8 to 43 fermions held together by gravity in two dimensions

N identical fermions move in the two-dimensional continuum at zero total momentum, with H = Σpᵢ²/2m + Σv(rᵢⱼ) over all pairs and v(r) = −1/r. Units are ħ = m = 1. They have four spin states. Bound the bottom E of the spectrum when these hold 3 + 2 + 2 + 1, 4 + 4 + 4 + 2, 9 + 8 + 4 + 3 or 15 + 12 + 10 + 6 particles.

Bounds are rounded outwards (lower ones down, upper ones up), with each boson energy in the summary rounded up. Gaps come from the printed numbers.

Pairs. At zero total momentum H is the sum over pairs of ap² + v with a = 2/N (Hall–Post), so an even pair is above that operator's lowest even level, and an odd pair above its lowest odd one (0 if there is none). Even pairs outnumber odd ones by at most Σ(column − row) over the Young diagram whose columns are the spin populations.
Stars. H is also half the sum, over each choice of a central particle, of the others moving independently around it in ap² + v with a = 1/(N − 1) (Lévy-Leblond). They must fill its levels by Pauli's rule. Let Fₙ be the sum of the lowest n states; labels such as 1p count the levels within a partial wave. A spin state with n particles then contributes [(N − n)Fₙ + nFₙ₋₁]/2.
Upper bounds come from determinants of oscillator orbitals, the lowest being exp(−r²/2s), filled in the order x, y, xx, xy, …. With Q quanta, their internal kinetic energy is (Q + (N − 1))/2s, and their potential energy is a sum of Talmi integrals Iₖ, the means of v in the densities r²ᵏ exp(−r²/2s). As v is concave in r², any tangent α + λr² lies above it, and that solvable problem bounds E from the same side (envelope theory).

N = 3 + 2 + 2 + 1. At a = 1/4 the even and odd levels are −4 and −4/9. The diagram gives 4, so at least 12 of the 28 pairs are odd, and E ≥ 16 × (−4) + 12 × (−4/9) ≥ −69.4. At a = 1/7 the lowest states are at or above −7 (1s) and −7/9 (2s, 1p ×2), so E ≥ 2.5 F₃ + 7.5 F₂ + 5.5 F₁ = 2.5 × (−77/9) + 7.5 × (−70/9) + 5.5 × (−7) ≥ −118.3. The determinant has Q = 4 and ⟨H⟩ = 5.5/s + (59/4)I₀ + (21/2)I₁ + (11/4)I₂. At s = 0.174, I₀, I₁, … ≈ −3.005, −1.502, −1.127, so ⟨H⟩ ≈ 31.61 − 63.19 and E ≤ −31.5. The tangent at r = 1.23 has α ≈ −1.220 and λ ≈ 0.2687, so E ≤ 28α + 11√(16λ) ≤ −11.3.

N = 4 + 4 + 4 + 2. At a = 1/7 the even and odd levels are −7 and −7/9. The diagram gives −1, so at least 46 of the 91 pairs are odd, and E ≥ 45 × (−7) + 46 × (−7/9) ≥ −350.8. At a = 1/13 the lowest states are at or above −13 (1s) and −13/9 (2s, 1p ×2), so E ≥ 15 F₄ + 6 F₃ + 6 F₂ + F₁ = 15 × (−52/3) + 6 × (−143/9) + 6 × (−130/9) + 1 × (−13) ≥ −455.0. The determinant has Q = 13 and ⟨H⟩ = 13/s + (2295/64)I₀ + 37I₁ + (171/32)I₂ + (63/8)I₃ + (315/64)I₄. At s = 0.119, I₀, I₁, … ≈ −3.633, −1.817, −1.362, −1.135, −0.9934, so ⟨H⟩ ≈ 109.24 − 218.61 and E ≤ −109.3. The tangent at r = 1.14 has α ≈ −1.316 and λ ≈ 0.3375, so E ≤ 91α + 26√(28λ) ≤ −39.8.

N = 9 + 8 + 4 + 3. At a = 1/12 the even and odd levels are −12 and −4/3. The diagram gives −48, so at least 162 of the 276 pairs are odd, and E ≥ 114 × (−12) + 162 × (−4/3) ≥ −1584. At a = 1/23 the lowest states are at or above −23 (1s), −23/9 (2s, 1p ×2) and −23/25 (3s, 2p ×2, 1d ×2), so E ≥ 7.5 F₉ + 12.5 F₈ + 4 F₇ + 10 F₄ + 12.5 F₃ + 1.5 F₂ = 7.5 × (−529/15) + 12.5 × (−2576/75) + 4 × (−2507/75) + 10 × (−92/3) + 12.5 × (−253/9) + 1.5 × (−230/9) ≥ −1524. The determinant has Q = 37 and ⟨H⟩ ≈ 30/s − 196.4/√s. At s = 0.0933, ⟨H⟩ ≈ 322 − 643 and E ≤ −321. The tangent at r = 1.13 has α ≈ −1.327 and λ ≈ 0.3465, so E ≤ 276α + 60√(48λ) ≤ −121.

N = 15 + 12 + 10 + 6. At a = 2/43 the even and odd levels are −43/2 and −43/18. The diagram gives −181, so at least 542 of the 903 pairs are odd, and E ≥ 361 × (−43/2) + 542 × (−43/18) ≥ −9057. At a = 1/42 the lowest states are at or above −42 (1s), −14/3 (2s, 1p ×2), −42/25 (3s, 2p ×2, 1d ×2) and −6/7 (4s, 3p ×2, 2d ×2, 1f ×2), so E ≥ 14 F₁₅ + 7.5 F₁₄ + 15.5 F₁₂ + 6 F₁₁ + 16.5 F₁₀ + 5 F₉ + 18.5 F₆ + 3 F₅ = 14 × (−2434/35) + 7.5 × (−2404/35) + 15.5 × (−2344/35) + 6 × (−2314/35) + 16.5 × (−2284/35) + 5 × (−322/5) + 18.5 × (−1484/25) + 3 × (−1442/25) ≥ −5594. The determinant has Q = 96 and ⟨H⟩ ≈ 69/s − 572.6/√s. At s = 0.0581, ⟨H⟩ ≈ 1188 − 2376 and E ≤ −1188. The tangent at r = 1.01 has α ≈ −1.485 and λ ≈ 0.4853, so E ≤ 903α + 138√(86λ) ≤ −449.

Summary. The first bound puts every pair in the even level. The gap is between the best lower bound and the upper one, relative to the size of the lower bound.
N | no Pauli rule | parity | stars | upper bound | gap
3 + 2 + 2 + 1 | −112.0 | −69.4 | −118.3 | −31.5 | 55% (parity)
4 + 4 + 4 + 2 | −637.0 | −350.8 | −455.0 | −109.3 | 69% (parity)
9 + 8 + 4 + 3 | −3312 | −1584 | −1524 | −321 | 79% (stars)
15 + 12 + 10 + 6 | −19415 | −9057 | −5594 | −1188 | 79% (stars)
Subtracting the energy of a Gaussian state of as many bosons proves that antisymmetry costs at least −69.4 + 87.9 = 18.5 for N = 8, −350.8 + 500.2 = 149.4 for N = 14, −1524 + 2601 = 1077 for N = 24 and −5594 + 15248 = 9654 for N = 43.